Weighted cluster bounds for the attractive Hubbard model on a chain with four-rings and four sites per cell at n = 1

Spin-½ electrons move on an infinite one-dimensional lattice with sites A, B, C and D in each cell. Each cell's bonds, with the far end's cell offset in brackets, are of five types:
  α: A–C
  β: B–C
  γ: C–D
  δ: A–A(1)
  ζ: A–D(1), D–A(1)
Coordination numbers are 5 for A, 1 for B, and 3 for C and D.

  H = −Σ_bonds t T_ij + Σ_sites (U/2) q_i²,

with T_ij = Σ_σ (c†_iσ c_jσ + h.c.) and q_i = n_i − 1. Here t = 1 and U = −3. There is n = 1 electron per site, and e is the ground-state energy per site. How well do clusters of 2 to 8 sites, and stars, bound e from below?

Bounds are rounded outwards (lower ones down, upper ones up), and levels are rounded down unless marked “about”. Unless stated otherwise, gaps and percentages come from the printed numbers.

Single bonds. Sharing each site's terms equally among its bonds writes H as a sum of two-site operators h.
  α, 1 per cell (1 = A, 2 = C): h = −T_12 − 0.3 q_1² − 0.5 q_2². With N = 0 to 4 electrons the lowest levels are −0.8, −0.4 − 0.1√101 ≥ −1.4050, −0.4 − 0.4√26 ≥ −2.4397, −0.4 − 0.1√101 ≥ −1.4050 and −0.8.
  β, 1 per cell (1 = B, 2 = C): h = −T_12 − 1.5 q_1² − 0.5 q_2². The levels are −2, −1 − 0.5√5 ≥ −2.1181, −1 − √5 ≥ −3.2361, −1 − 0.5√5 ≥ −2.1181 and −2.
  γ, 1 per cell (1 = C, 2 = D): h = −T_12 − 0.5(q_1² + q_2²). The levels are −1, −1.5, −0.5 − 0.5√17 ≥ −2.5616, −1.5 and −1.
  δ, 1 per cell (1 = A, 2 = A): h = −T_12 − 0.3(q_1² + q_2²). The levels are −0.6, −1.3, −0.3 − 0.1√409 ≥ −2.3224, −1.3 and −0.6.
  ζ, 2 per cell (1 = A, 2 = D): the same h as α.
The minima add, so e ≥ [−2.4397 − 3.2361 − 2.5616 − 2.3224 + 2 × (−2.4397)]/4 = −3.8598.

Stars. Give each site its own terms and half of each of its bonds. Its neighbours then enter through a single orbital 2, with hopping ½√(Σt²).
  A: Σt² = 5 × 1², so h = −√1.25 T_12 − 1.5 q_1², with lowest level −0.75 − 0.25√89 ≥ −3.1085 at N = 2.
  B: Σt² = 1², so h = −0.5 T_12 − 1.5 q_1², with lowest level −2 at N = 2.
  C: Σt² = 3 × 1², so h = −√0.75 T_12 − 1.5 q_1², with lowest level −0.75 − 0.25√57 ≥ −2.6375 at N = 2.
  D: Σt² = 3 × 1², so h = −√0.75 T_12 − 1.5 q_1², with lowest level −0.75 − 0.25√57 ≥ −2.6375 at N = 2.
So e ≥ [−3.1085 − 2.0000 − 2.6375 − 2.6375]/4 ≥ −2.5959.

Upper bounds come from trial states. Uncorrelated sites, filled at random so as to minimize just the on-site terms, have energy −1.5. A BCS state (on-site pair amplitudes up to 0.39) gives e ≤ −2.2362. Matrix-product states of bond dimension 16, 40 and 100 give e ≤ −2.2271, −2.2844 and −2.3071. A gap is the distance from a lower bound to −2.3071, relative to the energy −1.5 + 2.3071 = 0.8071 gained over the uncorrelated sites.

Anderson's clusters. Averaging a ground state over the lattice's symmetries keeps its energy and gives equivalent terms equal means. So if a cluster operator h has the same total coefficient, for each type of term, as one cell of H, then 4e = ⟨h⟩, which is at least the lowest level λ of h over all sectors of particle number and Sᶻ. Particle–hole symmetry makes a chemical potential unnecessary. A cluster's means refer to the lowest state of h, or to a mixture if there are several. Several clusters (I, II, …) may share h, and then their λ add. In equal sharing, each of them counts once for every symmetric copy that it has per cell. The table gives the lower bound on e when each total is shared equally, and when the shares are optimized. Sites are named by position, so B1 is site B of cell 1.
row | sites | shape | bonds | largest sector | equal weights | optimized | gap | seconds
(a) | A0 B0 C0; A0 D0 A1; A0 C0 D0 | path; path; path | 1α 1β; 1δ 1ζ; 1α 1γ | 9 | −3.1877 | −3.1128 | 99.8% | 0.1
(b) | B0 C0 D0; A0 C0 D1; A0 C0 A1 | path; path; path | 1β 1γ; 1α 1ζ; 1α 1δ | 9 | −3.3134 | −3.2043 | 111% | 0.1
(c) | A0 C0 D0 A1; A0 B0 C0 D0 | 4-ring; star | 1α 1γ 1δ 1ζ; 1α 1β 1γ | 36 | −2.8900 | −2.7273 | 52% | 0.2
(d) | A0 B0 C0 D0 A1 | 4-ring, one dangling site | 1α 1β 1γ 1δ 1ζ | 100 | −2.7428 | −2.7101 | 50% | 0.1
(e) | A0 A1 B1 C1 D1 A2 | three 4-rings, one dangling site | 1α 1β 1γ 2δ 2ζ | 400 | −2.4735 | −2.4733 | 21% | 0.2
(f) | A0 B0 C0 D0 A1 C1 D1 | two 4-rings, one dangling site | 2α 1β 2γ 1δ 2ζ | 1225 | −2.6941 | −2.6571 | 43% | 1
(g) | A0 D0 A1 B1 C1 D1 A2 | three 4-rings, two dangling sites | 1α 1β 1γ 2δ 3ζ | 1225 | −2.5212 | −2.4480 | 17% | 0.7
(h) | A0 D0 A1 B1 C1 D1 A2 D2 | three 4-rings, three dangling sites | 1α 1β 1γ 2δ 4ζ | 4900 | −2.4761 | −2.4200 | 14% | 3
With equal weights (f), (g) and (h) each lose to some smaller cluster. Optimized, (g) with 7 sites beats every equal-weight row.

Number the sites as listed, from 1. Row (a) has bonds α 13, β 23 in I, δ 13, ζ 23 in II and α 12, γ 23 in III. Its optimized weights round to
  h on I = −0.45 T_13 − T_23 + 0.05 q_1² − 1.5 q_2² − 0.39 q_3².
  h on II = −T_13 − 2 T_23 + 0.06 q_1² − 1.64 q_3² − 1.09 q_2².
  h on III = −0.55 T_12 − T_23 + 0.03 q_1² − 1.11 q_2² − 0.41 q_3².
With 0, 1, 2, … electrons the lowest levels are about −1.84, −2.37, −3.325, −3.321, −3.325, −2.37, −1.84 on I; −2.67, −3.79, −5.989, −5.992, −5.989, −3.79, −2.67 on II; −1.49, −2.03, −3.137, −3.137, −3.137, −2.03, −1.49 on III. The proved minima give e ≥ [−3.3255 − 5.9920 − 3.1369]/4 = −3.1136. A separate certificate, not shown, has less rounded coefficients, and its own minima over all particle numbers give −3.1128.

Row (d) has bonds α 13, β 23, γ 34, δ 15, ζ 45. Its optimized weights round to
  h = −T_13 − T_23 − T_34 − T_15 − 2 T_45 + 0.17 q_1² − 1.67 q_5² − 1.5 q_2² − 1.5 q_3² − 1.5 q_4².
The levels are about −6.00, −7.54, −9.78, −10.00, −10.840, −10.839, −10.840, −10.00, −9.78, −7.54, −6.00. The proved minimum gives e ≥ −10.8402/4 ≥ −2.7101.

Row (e) has bonds α 24, β 34, γ 45, δ 12 26, ζ 15 56. Its optimized weights round to
  h = −T_24 − T_34 − T_45 − (T_12 + T_26)/2 − 2(T_15 + T_56)/2 − 1.11(q_1² + q_6²)/2 − 0.39 q_2² − 1.5 q_3² − 1.5 q_4² − 1.5 q_5².
The levels are about −6.00, −7.20, −8.96, −9.04, −9.82, −9.55, −9.893, −9.55, −9.82, −9.04, −8.96, −7.20, −6.00. The proved minimum gives e ≥ −9.8930/4 ≥ −2.4733.

Row (h) has bonds α 35, β 45, γ 56, δ 13 37, ζ 16 23 38 67. In its certificate, h is the sum over rows of the coefficient times the average of the operators.
operators | equal share | mean at equal shares (uncertified) | optimized coefficient, rounded
T_ij on ζ bonds, total −2:
  T_16, T_67 | 1/2 | 0.94 | −1.38
  T_23, T_38 | 1/2 | 1.11 | −0.62
q_i² on A, total −1.5:
  q_1², q_7² | 2/3 | 0.80 | −0.21
  q_3² | 1/3 | 0.60 | −1.29
q_i² on D, total −1.5:
  q_2², q_8² | 2/3 | 0.80 | 0
  q_6² | 1/3 | 0.64 | −1.5
The terms that leave no choice add −T_35 − T_45 − T_56 − (T_13 + T_37)/2 − 1.5 q_4² − 1.5 q_5².
The levels are about −6.00, −6.98, −8.54, −8.68, −9.27, −9.40, −9.680, −9.680, −9.680, −9.680, −9.680, −9.40, −9.27, −8.68, −8.54, −6.98, −6.00. The proved minimum gives e ≥ −9.6799/4 ≥ −2.4200. Equal weights let ⟨q_1²⟩ exceed ⟨q_3²⟩ by 0.20, and the optimum brings both to about 0.69.

Reweighting (h) gains 0.0561, or 33% of its gap at equal weights. By the unrounded bounds of separate runs, reweighting only q_i² gives 88% of that gain and only T_ij gives 10%.

The gap 0.1129 of (h) splits among the terms of H by the difference of their uncertified means:
term | coefficient per site | mean in the bound | in the best trial state | part of the gap
T_ij on α bonds | −0.25 | 0.6980 | 0.6172 | 0.020
T_ij on β bonds | −0.25 | 1.4311 | 1.3776 | 0.013
T_ij on γ bonds | −0.25 | 0.6328 | 0.6867 | −0.013
T_ij on δ bonds | −0.25 | 0.4846 | 0.4521 | 0.008
T_ij on ζ bonds | −0.5 | 1.0665 | 0.8560 | 0.105
q_i² on A | −0.375 | 0.6920 | 0.6848 | 0.003
q_i² on B | −0.375 | 0.7827 | 0.8020 | −0.007
q_i² on C | −0.375 | 0.7044 | 0.7143 | −0.004
q_i² on D | −0.375 | 0.6878 | 0.7209 | −0.012

Result: −2.4200 ≤ e ≤ −2.3071, a gap of 14%. The lower bound comes from row (h), as worked above. The best mean-field energy found, −2.2362, is too high by 0.0709 to 0.1838.